Rydberg blockade on a 16-site fragment of the simple cubic lattice, at detuning Δ = 2

Among 16 atoms, the blockaded pairs are 1–2, 1–3, 1–8, 2–4, 2–9, 3–4, 3–10, 4–5, 4–6, 4–11, 5–7, 5–12, 6–7, 6–13, 7–14, 8–9, 8–10, 8–15, 9–11, 10–11, 11–12, 11–13, 12–14, 13–14, 14–16. No such pair may be doubly excited. In units of half the Rabi frequency, H = −Σ σˣᵢ − Δk on the allowed configurations, where k counts excited atoms and Δ = 2. Bound the lowest energy E₀.

Bounds, including those on Hψ/ψ, ⟨k⟩ and the cliques' levels, are rounded outwards (lower ones down, upper ones up). Widths come from the printed bounds.

Keeping the blockade only inside the cliques {1}, {2,4}, {3,10}, {5,7}, {6,13}, {8,15}, {9}, {11,12}, {14,16} enlarges the space, which can only lower the energy. Each clique is then a superatom whose drive grows as √size, with lowest level −(2 + √(4 + 4×2))/2 > −2.733 and −(2 + √(4 + 4×1))/2 > −2.415, so E₀ ≥ −7×2.733 − 2×2.415 = −23.961.

Off-diagonal elements are ≤ 0, so E₀ ≥ min Hψ/ψ for any ψ > 0 (Barta). The N(k) configurations with k excitations leave at most F(k) atoms free to be excited. Take ψ = 1.5ᵏ. Then Hψ/ψ (last column) is lowest for an excited set that leaves the most free:
k | N | such a set | its free atoms | F | −k/1.5 − 2k − 1.5F ≥
0 | 1 | {} | {1…16} | 16 | −24
1 | 16 | {15} | {1…7,9…14,16} | 14 | −23.67
2 | 95 | {15,16} | {1…7,9…13} | 12 | −23.34
3 | 272 | {1,9,10} | {4,5,6,7,12…16} | 9 | −21.5
4 | 415 | {1,9,10,15} | {4,5,6,7,12,13,14,16} | 8 | −22.67
5 | 356 | {1,9,10,15,16} | {4,5,6,7,12,13} | 6 | −22.34
6 | 172 | {1,9,10,12,15,16} | {4,6,7,13} | 4 | −22
7 | 48 | {1,4,7,9,10,12,13} | {15,16} | 2 | −21.67
8 | 9 | {1,4,7,9,10,12,13,15} | {16} | 1 | −22.84
9 | 1 | {1,4,7,9,10,12,13,15,16} | {} | 0 | −24
So this ψ gives E₀ ≥ −24.00. From above, ψ = 3.2ᵏ weights the rows by N×10.24ᵏ, mostly k = 5 (1.3%), k = 6 (6.3%), k = 7 (18.1%), k = 8 (34.7%) and k = 9 (39.5%). The unrounded weights give ⟨k⟩ ≥ 8.042, so E₀ ≤ −(2 + 2/3.2)⟨k⟩ ≤ −21.11.

Now let ψ be any function of k. Barta gives E₀ ≥ −22.3 if every ratio r(k) = ψ(k+1)/ψ(k) has F(k)r(k) ≤ 22.3 − 2k − k/r(k−1). Rounding each down:
  r(0) = 22.3/16 → 1.393
  r(1) = (22.3 − 2 − 1/1.393)/14 → 1.398
  r(2) = (22.3 − 4 − 2/1.398)/12 → 1.405
  r(3) = (22.3 − 6 − 3/1.405)/9 → 1.573
  r(4) = (22.3 − 8 − 4/1.573)/8 → 1.469
  r(5) = (22.3 − 10 − 5/1.469)/6 → 1.482
  r(6) = (22.3 − 12 − 6/1.482)/4 → 1.562
  r(7) = (22.3 − 14 − 7/1.562)/2 → 1.909
  r(8) = (22.3 − 16 − 8/1.909)/1 → 2.109
and finally 22.3 − 18 − 9/2.109 ≈ 0.033 ≥ 0. This is a tridiagonal eigenproblem with squared off-diagonals (k+1)F(k) = 16, 28, 36, 36, 40, 36, 28, 16, 9. Rayleigh's upper bound replaces F(k) by its mean (k+1)N(k+1)/N(k), giving 16, 2²×95/16 ≈ 23.8, 3²×272/95 ≈ 25.8, 4²×415/272 ≈ 24.4, 5²×356/415 ≈ 21.4, 6²×172/356 ≈ 17.4, 7²×48/172 ≈ 13.7, 8²×9/48 ≈ 12.0, 9²×1/9 ≈ 9.00.

Or each excited atom brings its own factor:
atoms | neighbours | factor | true occupation ≈
15, 16 | 15: {8} | 1.9 | 0.85
1, 7 | 1: {2,3,8} | 1.9 | 0.85
2, 3, 5, 6 | 2: {1,4,9} | 0.8 | 0.0001
9, 10, 12, 13 | 9: {2,8,11} | 1.9 | 0.85
8, 14 | 8: {1,9,10,15} | 0.8 | <0.0001
4 | 4: {2,3,5,6,11} | 1.9 | 0.85
11 | 11: {4,9,10,12,13} | 0.8 | <0.0001
Of the 1385 configurations, none is worse than the first of these three:
  {2,3,5,6,8,11,14} excited, none free: −14 − 7/0.8 ≥ −22.750
  {1,4,7,9,10,12,13,15,16} excited, none free: −18 − 9/1.9 ≥ −22.737
  none excited, all free: −9×1.9 − 7×0.8 ≥ −22.700
So E₀ ≥ −22.750, against −24.00 with one factor.

Barta's and Rayleigh's bounds, each optimized separately, with parameters counted after symmetry and widths relative to the 3.73058 that driving provably gains below −18:
  ψ(k), from the two tridiagonal eigenvalues (9 parameters): [−22.2944, −21.1437], 31%
  a factor per excited atom (7 parameters): [−22.7315, −21.7304], 27%
  × a function of k (15 parameters): [−21.9082, −21.7305], 4.8%
  × a factor per free atom (21 parameters, 0.3 s): [−21.7372, −21.7305], 0.18%
  × second-neighbour pair factors (33 parameters, 0.3 s): [−21.73152, −21.73057], 0.025%
  eigenvector (all 1385 configurations): [−21.73059, −21.73058]

Eigenvectors also give E₀ ≥ −19.8386 at Δ = 1.75 and −23.6734 at 2.25. By concavity in Δ, the ground state's ⟨k⟩ lies between 4(21.73058 − 19.8386) = 7.56792 and 4(23.6734 − 21.73058) = 7.77128.